Consistent marginals for the spin-3/2 Heisenberg sawtooth chain with single-ion anisotropy

Each cell n ∈ ℤ has spins aₙ and bₙ of length 3/2 (ħ = 1), and

H = Σₙ [aₙ·bₙ + bₙ·aₙ₊₁ + 0.5 aₙ·aₙ₊₁ − (aᶻₙ)² − (bᶻₙ)²].

Bound the ground-state energy per cell, e, by requiring a cluster's density matrix to look translation invariant.

Gaps and percentages come from the printed, rounded numbers, unless stated otherwise.

On the consecutive sites a₁, b₁, a₂, b₂, a₃ (written a₁…a₃), sharing each term equally among its copies gives

K = (1/2) (a₁·b₁ + a₂·b₂ + b₁·a₂ + b₂·a₃) + (1/4) (a₁·a₂ + a₂·a₃) − (1/3) [(aᶻ₁)² + (aᶻ₂)² + (aᶻ₃)²] − (1/2) [(bᶻ₁)² + (bᶻ₂)²],

whose translates add up to H. The lowest sectors of K begin at −7.910 for total Sᶻ = ±½ (155 states), −8.5540 for ±3/2 (135) and −6.736 for ±5/2 (101). So e ≥ −8.5540 (bounds are verified and rounded outwards). Averaged over translations, the true state has the same reduced density matrix (marginal) on a₁b₁a₂ and a₂b₂a₃, and minimizing ⟨K⟩ under that condition raises the bound to −8.4678. To see what matters, each row below requires one more operator to have the same mean on all its copies in the cluster. Each was picked for its gain and simplicity, from up to 13 tried at that step. Any last rows that gained almost nothing are left out.

operator | copies' means in the previous optimal density matrix | e ≥ | part of the full gain so far | lost if only this row is dropped (from unrounded values)
(aᶻₙ)² | 2.126, 2.049, 2.126 | −8.5446 | 11% | 91%
aₙ·bₙ | −2.89, −2.60 | −8.5010 | 61% | 36%
bₙ·aₙ₊₁ | −2.57, −2.87 | −8.4698 | 98% | 36%

The multipliers of these conditions add terms that cancel between translates. Rounded, they give the certificate

K′ = 0.3 a₁·b₁ + 0.7 a₂·b₂ + 0.7 b₁·a₂ + 0.3 b₂·a₃ + 0.25 a₁·a₂ + 0.25 a₂·a₃ − (aᶻ₂)² − 0.5 (bᶻ₁)² − 0.5 (bᶻ₂)².

The lowest sectors of K′ begin at −8.465 for total Sᶻ = ±½, −8.47391 for ±3/2 and −8.240 for ±5/2. So e ≥ −8.4740. The last row's −8.4698 uses the multipliers before rounding, and the full −8.4678 uses all the conditions, in separate certificates.

Matrix-product states of bond dimension χ give e ≤ −8.432 (χ = 2), −8.4625 (χ = 4) and −8.4635 (χ = 8 to 32). The best product state found has −7.8750, so the correlation energy is about 0.5885. The table's three lower bounds impose no condition, equal means for the terms of H, and equal marginals. The gap from the third to −8.4635 is given relative to the correlation energy.

best cluster tried of each length | states | no condition | terms of H | marginals | gap | time
a₁b₁a₂ | 64 | −8.626 | −8.626 | −8.626 | 28% | 0.08 s
a₁…b₂ | 256 | −8.651 | −8.508 | −8.504 | 6.9% | 0.3 s
a₁…a₃ | 1024 | −8.5540 | −8.4698 | −8.4678 | 0.73% | 2 s

Hence −8.4678 ≤ e ≤ −8.4635. The lower bound comes from the marginals on a₁…a₃, by a separate certificate that is not printed. On a₁…a₃, operators outside H close 32% of the gap left at −8.4698.

uncertified mean | optimum on 5 spins | trial state
aₙ·bₙ | −2.675 | −2.671
bₙ·aₙ₊₁ | −2.675 | −2.671
aₙ·aₙ₊₁ | 2.089 | 2.103
(aᶻₙ)² | 2.081 | 2.087
(bᶻₙ)² | 2.080 | 2.086

The optimum has entropy 1.36 bits on a₁…a₃ but 1.56 on a₁b₁a₂, a drop that no translation-invariant state can have.

With coefficient g on O = (aᶻₙ)² + (bᶻₙ)², equal marginals within a₁…a₃ and freshly optimized trial states with χ ≤ 16 give:

g | e ≥ | e ≤ | product state | gap | ⟨O⟩ at the optimum | in the trial state
−0.25 | −5.573 | −5.535 | −4.500 | 3.7% | 3.301 | 3.393
−0.5 | −6.464 | −6.446 | −5.625 | 2.2% | 3.780 | 3.834
−1 | −8.4678 | −8.4635 | −7.8750 | 0.73% | 4.162 | 4.172
−1.5 | −10.5881 | −10.5864 | −10.1250 | 0.37% | 4.300 | 4.303
−2 | −12.75636 | −12.75551 | −12.37500 | 0.22% | 4.366 | 4.367